The monomer–dimer gas on a two-dimensional net with coordination 6

The infinite net has sites A, B and C in each cell (r₁,r₂). The bonds are A–A(0,1), A–B(−1,−1), A–B(−1,1), A–C, A–C(0,−1), B–B(0,1), B–C, B–C(0,−1), C–C(0,1) and their translates, where a bare letter means cell 0. Dimers cover bonds, no two sharing a site, with activity z = 1/4. Bound the pressure p = lim (ln Z)/N per site.

Bounds are rounded outwards (lower ones down, upper ones up). Gaps and percentages come from the printed numbers.

By Heilmann–Lieb the matching polynomial's roots are real, with squares x ≤ 4(6 − 1) = 20. So p is the mean of g(x) = ½ ln(1 + (1/4)x), whose derivatives alternate in sign. By Godsil, ⟨xᵏ⟩ counts closed walks of length 2k on the tree of self-avoiding paths.

From A or B, the paths of 1, 2, … steps number 6, 30, 144, 654, 2946, and the closed walks of 2, 4, … steps 6, 6² + 6×5 = 66, 6³ + 2×6×30 + 6×5² + 144 = 870, then 12504 and 188946.
From C, the paths of 1, 2, … steps number 6, 30, 138, 646, 2938, and the closed walks of 2, 4, … steps 6, 6² + 6×5 = 66, 6³ + 2×6×30 + 6×5² + 138 = 864, then 12310 and 184496.
With four rings of 3 bonds per cell, the mean first departs from that on the tree of all non-reversing paths at k = 3: 876 − 6×4/3 = 868.

For k = 0, 1, …, the moments mₖ = ⟨xᵏ⟩ begin 1, 6, 66, 868, 37318/3, 562388/3, 2919624, 139610552/3. The means of (20 − x)xᵏ begin 14, 54, 452, 14762/3, 61324, 2488888/3.

A Gauss, Radau or Lobatto rule replaces the spectrum by a few weighted nodes with the same moments up to order K, fixing none, one or both ends of x's range as nodes. The others are the roots of a polynomial that is orthogonal under the weight which vanishes at those ends. The rule integrates a Hermite interpolant of g, whose remainder has one sign, so rules with a node at 0 give lower bounds and the others upper bounds.
K = 1: Lobatto gives (7/10) g(0) + (3/10) g(20), so p ≥ 0.268.
   Gauss gives g(6), so p ≤ 0.459.
K = 2: Radau gives (5/11) g(0) + (6/11) g(11), so p ≥ 0.360.
   Radau gives (98/113) g(27/7) + (15/113) g(20) ≈ 0.293 + 0.119, so p ≤ 0.412.
K = 3: Lobatto gives (853/2260) g(0) + 0.5547 g(226/27) + (213/3140) g(20) ≈ 0 + 0.3131 + 0.0608, so p ≥ 0.373.
   Gauss, from the roots of 15x² − 236x + 426, gives 0.661293 g(2.08009) + 0.3387 g(13.65) ≈ 0.1385 + 0.2514, so p ≤ 0.390.
K = 4: Radau, from the roots of 213x² − 4337x + 16893, gives 0.29178 g(0) + 0.47677 g(5.2474) + 0.23145 g(15.114) ≈ 0 + 0.19978 + 0.18101, so p ≥ 0.3807.
   Radau, from the roots of 2559x² − 33361x + 46059, gives 0.58405 g(1.5696) + 0.37921 g(11.467) + 0.036743 g(20) ≈ 0.09667 + 0.25642 + 0.03292, so p ≤ 0.3861.
K = 5: Lobatto, from the roots of 10629x² − 188196x + 606719, gives 0.2584 g(0) + 0.4464 g(4.238) + 0.27480 g(13.467) + 0.02035 g(20) ≈ 0 + 0.1613 + 0.2025 + 0.0182, so p ≥ 0.3820.
   Gauss, from the roots of 44361x³ − 1107114x² + 6725621x − 5789550, gives 0.47778 g(1.0274) + 0.3531 g(7.949) + 0.16910 g(15.981) ≈ 0.05461 + 0.19321 + 0.13600, so p ≤ 0.3839.

Gaps are relative to the last row's midpoint, p ≈ 0.383, and K = 9 is skipped.
K | p ≥ | p ≤ | gap/p
6 | 0.38278 | 0.38341 | 0.16%
7 | 0.38292 | 0.38315 | 0.060%
8 | 0.383020 | 0.383101 | 0.021%
10 | 0.383050 | 0.383061 | 0.0029%
11 | 0.3830526 | 0.3830566 | 0.0010%
These rules and 11 exact moments took 2 s. The Mayer series begins 3/4 − 33/32 + 217/96 − 18659/3072 ≈ −4.095, with growing terms. Over a range of z, K = 8 gives:
z | p ≥ | p ≤
1/16 | 0.144625 | 0.144626
1/8 | 0.243401 | 0.243406
1/4 | 0.383020 | 0.383101
1/2 | 0.56381 | 0.56464
1 | 0.7808 | 0.7855
5/2 | 1.109 | 1.132

The covered share of the sites is ρ = ⟨zx/(1 + zx)⟩. Its derivatives in x alternate too, and the rules without the top node are Padé approximants. These are the first few.
ρ ≤ 6z/(1 + 6z) = 0.6000
ρ ≥ 6z/(1 + 11z) = 0.4000
ρ ≤ (90z + 426z²)/(15 + 236z + 426z²) ≤ 0.4882
ρ ≥ (1278z + 11964z²)/(213 + 4337z + 16893z²) ≥ 0.4535
ρ ≤ (266166z + 3714858z² + 5789550z³)/(44361 + 1107114z + 6725621z² + 5789550z³) ≤ 0.4678
K = 11 gives 0.463698 ≤ ρ ≤ 0.463740. The Bethe approximation, which ignores rings, gives p ≈ 0.38369, and that lies 0.17% of p above the upper bound. As z → ∞, the upper rule for ½⟨ln x⟩ puts the entropy of close-packed dimers at most 0.5237 per site, where the Brègman–Kahn–Lovász bound ln(6!)/12 is 0.5483.